The first gap of the optical superlattice −1.5 cos 4x − 2.5 cos 6x

An atom on the infinite line has H = −d²/dx² + V with V = −1.5 cos 4x − 2.5 cos 6x, of period π, in recoil units. Bound the gap between bands 1 and 2.

Bounds are rounded outwards (lower ones down, upper ones up). Percentages, and bounds on the gap for this V, come from the printed numbers.

V is even, so by Floquet theory gap n lies between the levels aₙ and bₙ that grow out of cos nx and sin nx. Here they are a₁ and b₁, of antiperiod π. Adding the amplitudes gives V ≥ v = −4.

a₁ is the lowest level among cos x, cos 3x, cos 5x, …, where
V cos x = −0.75 cos 3x − 2 cos 5x − 1.25 cos 7x
V cos 3x = −0.75 cos x − 1.25 cos 3x − 0.75 cos 7x − 1.25 cos 9x
V cos 5x = −2 cos x − 0.75 cos 9x − 1.25 cos 11x
V cos 7x = −1.25 cos x − 0.75 cos 3x − 0.75 cos 11x − 1.25 cos 13x
Twice the mean of f(H − E)g, for f and g up to cos 7x, is the matrix

  [1 − E, −0.75, −2, −1.25]
  [−0.75, 7.75 − E, 0, −0.75]
  [−2, 0, 25 − E, 0]
  [−1.25, −0.75, 0, 49 − E]

At E = 0.7186 its pivots in Gaussian elimination (exact in sign) are 0.281, 5.03, 4.42 and −0.0413. As one is negative, min–max gives a₁ < 0.7186. On the omitted waves H − E ≥ q² + v − E, where q ≥ 9 is the wave number. So the Schur complement is at least the matrix minus Σ uuᵀ/(q² + v − E), with u each wave's column of couplings. For the lower bound take E = 0.7179:

omitted | u | denominator
cos 9x | (0, −1.25, −0.75, 0) | 81 − 4 − 0.7179 = 76.2821
cos 11x | (0, 0, −1.25, −0.75) | 121 − 4 − 0.7179 = 116.2821
cos 13x | (0, 0, 0, −1.25) | 169 − 4 − 0.7179 = 164.2821

The entries that change are
(2, 2): 7.0321 − 1.5625/76.2821 ≈ 7.011617
(2, 3): 0 − 0.9375/76.2821 ≈ −0.012290
(3, 3): 24.2821 − 0.5625/76.2821 − 1.5625/116.2821 ≈ 24.261289
(3, 4): 0 − 0.9375/116.2821 ≈ −0.008062
(4, 4): 48.2821 − 0.5625/116.2821 − 1.5625/164.2821 ≈ 48.267752

The pivots become 0.282, 5.02, 4.42 and 0.0309. As none is negative, a₁ ≥ 0.7179.

b₁ is the lowest level among sin x, sin 3x, sin 5x, …, where
V sin x = 0.75 sin 3x + 0.5 sin 5x − 1.25 sin 7x
V sin 3x = 0.75 sin x + 1.25 sin 3x − 0.75 sin 7x − 1.25 sin 9x
V sin 5x = 0.5 sin x − 0.75 sin 9x − 1.25 sin 11x
V sin 7x = −1.25 sin x − 0.75 sin 3x − 0.75 sin 11x − 1.25 sin 13x
Up to sin 7x the matrix is

  [1 − E, 0.75, 0.5, −1.25]
  [0.75, 10.25 − E, 0, −0.75]
  [0.5, 0, 25 − E, 0]
  [−1.25, −0.75, 0, 49 − E]

At E = 0.9 its pivots are 0.100, 3.73, 17.8 and −0.00577. As one is negative, b₁ < 0.9. For the lower bound take E = 0.8998:

omitted | u | denominator
sin 9x | (0, −1.25, −0.75, 0) | 81 − 4 − 0.8998 = 76.1002
sin 11x | (0, 0, −1.25, −0.75) | 121 − 4 − 0.8998 = 116.1002
sin 13x | (0, 0, 0, −1.25) | 169 − 4 − 0.8998 = 164.1002

The entries that change are
(2, 2): 9.3502 − 1.5625/76.1002 ≈ 9.32967
(2, 3): 0 − 0.9375/76.1002 ≈ −0.01232
(3, 3): 24.1002 − 0.5625/76.1002 − 1.5625/116.1002 ≈ 24.07935
(3, 4): 0 − 0.9375/116.1002 ≈ −0.00807
(4, 4): 48.1002 − 0.5625/116.1002 − 1.5625/164.1002 ≈ 48.08583

The pivots become 0.100, 3.72, 17.8 and 0.0364. As none is negative, b₁ ≥ 0.8998.

So 0.1812 ≤ b₁ − a₁ ≤ 0.1821. With other numbers of waves in each sector:

waves | a₁ | b₁ | uncertainty/gap | time
1 | [0.63, 1.01] | [0.81, 1.01] | 319% | 3 ms
2 | [0.68, 0.92] | [0.895, 0.940] | 157% | 2 ms
3 | [0.714, 0.755] | [0.897, 0.930] | 41% | 2 ms
4 | [0.71792, 0.71857] | [0.89982, 0.90000] | 0.46% | 2 ms
5 | [0.71794, 0.71809] | [0.8998309, 0.8998369] | 0.086% | 2 ms
6 | [0.7179520, 0.7179601] | [0.8998309, 0.8998365] | 0.0075% | 2 ms
7 | [0.71795222, 0.71795231] | [0.89983111, 0.89983114] | 6.6×10⁻⁵% | 2 ms

The gap therefore lies in [0.18187880, 0.18187892].

A band's Wannier function is centred on x = 0 if its two edges have the same parity, and on π/2 otherwise (Kohn, Zak). Certified with up to 24 waves, and rounded outwards:

band | bottom | top | centre
1 | a₀ ≥ −0.17 | a₁ ≤ 0.72 | 0
2 | b₁ ≥ 0.89 | a₂ ≤ 3.09 | π/2
3 | b₂ ≥ 4.57 | a₃ ≤ 7.80 | π/2

Changing one amplitude:

amplitude of cos 6x | a₁ − b₁
2.5 | [0.181, 0.182]
0 | 0, as the period shortens
−1.25 | [−0.0914, −0.0913]
−2.5 | [−0.182, −0.181]
−5 | [−0.359, −0.358]
−7.5 | [−0.525, −0.524]